Electrons at fillings 2/9, 2/7 and 3/7 of the lowest Landau level, with bare Coulomb repulsion

Spin-polarized electrons on the infinite plane are confined to the lowest Landau level, with ν particles per flux quantum. Lengths are in magnetic lengths ℓ, and energies in e²/ℓ. The pair potential is v(r) = 1/r, with transform v̂(k) = 2π/k. We bound ε, the least interaction energy per particle less the uniform mean field, in this projected model.

Bounds are rounded outwards: lower ones and their terms down, and upper ones (the trial states' energies) up. Gaps and percentages come from the printed numbers.

The guiding centres Rⱼ have a structure factor s = ⟨|Σⱼ exp(ik·Rⱼ)|²⟩/N ≥ 0, averaged over angles and without the mean density's peak. Write x = k² and [f] = ∫s f exp(−x/2) dx. A particle has on average aₘ = 2ν − 2(−1)ᵐ + [Lₘ] ≥ 0 partners of relative angular momentum m, with Laguerre's Lₘ(x). The statistics make aₘ = 0 for even m. With U = 1/(2√x), ε = ε₀ + [U]/2, where ε₀ = −½∫U exp(−x/2) dx = −0.62666, rounded down. Since s ≥ 0, any W ≤ U has [W] ≤ [U]. A certificate is a W whose moment the constraints bound from below. Interval arithmetic proves each inequality for all x > 0.

Those are the pair constraints. For three-fermion operators O, ⟨O†O + OO†⟩ ≥ 0 gives matrix conditions on the same unknowns. T2 is for a pair with odd m and a hole with angular momentum j about it, up to some m + j. Its diagonal is aₘ/4 + [ψ] ≥ 1, where ψ = 2(i!/(i + l)!) xˡ Lᵢ⁽ˡ⁾(x)² exp(−x/2), i = min(m, j) and l = |m − j|. T1 is for three particles, up to some total angular momentum, and starts with 3a₁ + a₃ ≥ 16 − 16/(3ν).

ν = 2/9.
W = 0.486L₀ + 0.102L₁ + 0.029L₂ + 0.008L₃ = 0.625 − 0.184x + 0.053x²/2 − 0.008x³/6 ≤ U

x | 0.5 | 1 | 1.9 | 4 | 7.7 | 10 | 15
U | 0.7071 | 0.5000 | 0.3627 | 0.2500 | 0.1802 | 0.1581 | 0.1291
W | 0.5395 | 0.4662 | 0.3619 | 0.2277 | 0.1707 | 0.1017 | −0.6725

So [W] = 0.81 − 1.25ν + 0.102a₁ + 0.008a₃, and ε ≥ −0.62666 + 0.26611 = −0.36055.

ν = 2/7.
W = 0.4822L₀ + 0.0974L₁ + 0.0297L₂ + 0.0091L₃ + 0.0022L₄ + 0.0004L₅ = 0.621 − 0.1949x + 0.0742x²/2 − 0.0219x³/6 + 0.0042x⁴/24 − 0.0004x⁵/120 ≤ U

x | 0.5 | 1 | 2.2 | 4 | 7.8 | 10 | 15 | 20.1
U | 0.7071 | 0.5000 | 0.3371 | 0.2500 | 0.1790 | 0.1581 | 0.1291 | 0.1115
W | 0.5324 | 0.4597 | 0.3368 | 0.2428 | 0.1774 | 0.1487 | 0.0544 | −0.3197

So [W] = 0.8144 − 1.242ν + 0.0974a₁ + 0.0091a₃ + 0.0004a₅, and ε ≥ −0.62666 + 0.22977 = −0.39689.

ν = 3/7.
W = 0.4446L₀ + 0.0761L₁ + 0.0191L₂ + 0.0055L₃ = 0.5453 − 0.1308x + 0.0356x²/2 − 0.0055x³/6 ≤ U

x | 0.5 | 1 | 2 | 2.9 | 4 | 6.4 | 10 | 15
U | 0.7071 | 0.5000 | 0.3536 | 0.2936 | 0.2500 | 0.1976 | 0.1581 | 0.1291
W | 0.4842 | 0.4314 | 0.3476 | 0.2933 | 0.2482 | 0.1970 | 0.1006 | −0.5055

So [W] ≥ 0.31635 + 0.0596a₁ + 0.0055(3a₁ + a₃ − 32/9), and ε ≥ −0.62666 + 0.15817 = −0.46849.

Upper bounds come from Hartree–Fock states. Uniform occupation gives νε₀, and each density wave adds its direct energy less its exchange.

State | ν = 2/9 | ν = 2/7 | ν = 3/7
uniform occupation | −0.1392 | −0.1790 | −0.2685
stripes | −0.2992 (period 4.9) | −0.3363 (period 4.5) | −0.4042 (period 4.1)
triangular Wigner crystal | −0.3357 | −0.3685 | −0.4215
triangular crystal of 2-particle bubbles | −0.2663 | −0.3194 | −0.4047

Optimized lower bounds follow, first from the pair constraints up to a given m, and last with one group of them left out.

Constraints | ν = 2/9 | ν = 2/7 | ν = 3/7 | Time
s ≥ 0 alone | −0.6267 | −0.6267 | −0.6267 | –
m ≤ 1 | −0.3842 | −0.4133 | −0.4740 | 0.04 s
m ≤ 3 | −0.3592 | −0.3974 | −0.4719 | 0.05 s
m ≤ 5 | −0.3544 | −0.3965 | −0.4700 | 0.05 s
m ≤ 7 | −0.3540 | −0.3960 | −0.4700 | 0.06 s
m ≤ 11 | −0.3538 | −0.3958 | −0.4695 | 0.09 s
m ≤ 15 | −0.3537 | −0.3956 | −0.4695 | 0.1 s
m ≤ 19 | −0.3535 | −0.3955 | −0.4694 | 0.1 s
pairs and T1 to 15 | −0.3535 | −0.3955 | −0.4669 | 0.2 s
pairs and T2 to 4 | −0.3535 | −0.3955 | −0.4692 | 0.1 s
pairs and T2 to 10 | −0.3529 | −0.3914 | −0.4561 | 0.4 s
pairs and T1 to 15 and T2 to 16 | −0.3509 | −0.3891 | −0.4548 | 1.2 s
m ≤ 19 without the statistics' zeros | −0.3537 | −0.3961 | −0.4710 | –
m ≤ 19 without aₘ ≥ 0 | −0.4259 | −0.4423 | −0.4792 | –

With gaps relative to the best trial state's gain over uniform occupation:
At ν = 2/9, −0.3509 ≤ ε ≤ −0.3357 (7.7%); T1 and T2 close 15% of the gap that pairs leave.
At ν = 2/7, −0.3891 ≤ ε ≤ −0.3685 (11%); T1 and T2 close 24% of the gap that pairs leave.
At ν = 3/7, −0.4548 ≤ ε ≤ −0.4215 (22%); T1 and T2 close 30% of the gap that pairs leave.

The first amplitudes at the relaxations' optima are uncertified, and 0 means under 0.0005.

m | 1 | 3 | 5 | 7
pseudopotential Vₘ | 0.443 | 0.277 | 0.218 | 0.186
ν = 2/9: aₘ with pair constraints | 0 | 0 | 0 | 3.39
with T1 and T2 | 0 | 0 | 1.17 | 0.86
in the best trial state | 0.03 | 0.31 | 1.03 | 1.64
ν = 2/7: aₘ with pair constraints | 0 | 0 | 2.73 | 3.58
with T1 and T2 | 0 | 0.57 | 2.47 | 1.21
in the best trial state | 0.13 | 0.90 | 1.80 | 1.74
ν = 3/7: aₘ with pair constraints | 0 | 2.89 | 3.65 | 0
with T1 and T2 | 0.24 | 3.05 | 1.84 | 0.89
in the best trial state | 0.74 | 2.22 | 2.08 | 1.27